Is there a bond in the 5gσg state of Be₂⁷⁺?

An electron in ℝ³ has H = −½Δ − 4/r_A − 4/r_B in atomic units, with A and B fixed R apart. In ξ = (r_A+r_B)/R and η = (r_B−r_A)/R, the level that becomes 5g in the united atom, 5gσg, has axial angular momentum m = 0, no node in ξ and 4 nodes in η. With its energy E(R), does W = E + 16/R have a well, or dip under its limit at infinite R?

Bounds are rounded outwards (lower ones down, upper ones up), with distances after "good to" rounded up. The percentage and the limit on t come from the printed numbers, and are rounded down.

At large R, 5gσg becomes the symmetric pair of n = 3 parabolic states with n₁ = 0, n₂ = 2, at −8/9. There W ≈ −8/9 + 12/R − 9/R² − 18/R³ (uncertified), which repels at long range through the charges 4 and 3 of the fragments.

With E = −2p²/R², 2r_Ar_B(H−E) is the sum of X = −∂(ξ²−1)∂ + p²(ξ²−1) − 8Rξ on ξ > 1 and Y = −∂(1−η²)∂ + p²(1−η²) on |η| < 1. X's lowest eigenvalue α and Y's fifth β grow with p and cancel at the level, so 5gσg lies above a trial energy exactly when α + β > 0 there. On Laguerre and Legendre series, X and Y are diagonal plus a sum of squares. Dropping the squares beyond a cut gives exact floors under α and β, and zeroing the coefficients beyond it gives ceilings. At R = 10, cuts at N Laguerre and L Legendre terms of the right parity give:
N | L | W ≥ | W ≤ | above −8/9?
2 | 4 | 0.06 | 0.20 | yes
2 | 5 | 0.09 | 0.16 | yes
2 | 6 | 0.14 | 0.16 | yes

By the virial theorem the product RE falls as R grows, with slope −⟨−½Δ⟩. So a floor under E at R keeps W ≥ −8/9 inwards as far as (RE + 16)/(−8/9). From R = 60:
E(60) ≥ −0.959, so RW ≥ 60×(−0.959) + 16 = −41.54, good to 47.
E(47) ≥ −0.979, so RW ≥ 47×(−0.979) + 16 = −30.013, good to 34.
E(34) ≥ −1.02, so RW ≥ 34×(−1.02) + 16 = −18.68, good to 22.
E(22) ≥ −1.1, so RW ≥ 22×(−1.1) + 16 = −8.2, good to 10.
E(10) ≥ −1.46, so RW ≥ 10×(−1.46) + 16 = 1.4, which isn't negative.
These 5 steps (30 ms) prove W ≥ −8/9 for all R ≤ 60. They exclude neither a well above −8/9 nor one beyond 60. The 12/R alone would allow steps of 12/(8/9) ≈ 13.5; the first is 13, and the shortest but the last 12.

At R = 10, E ≤ −1.450 lies at least 0.561 under −8/9, which is at least 35% of the repulsion 16/10. Multiplying both charges by t and dividing R by t multiplies E by t² and the repulsion by t³, so 5gσg would dip under its limit for t < 0.35.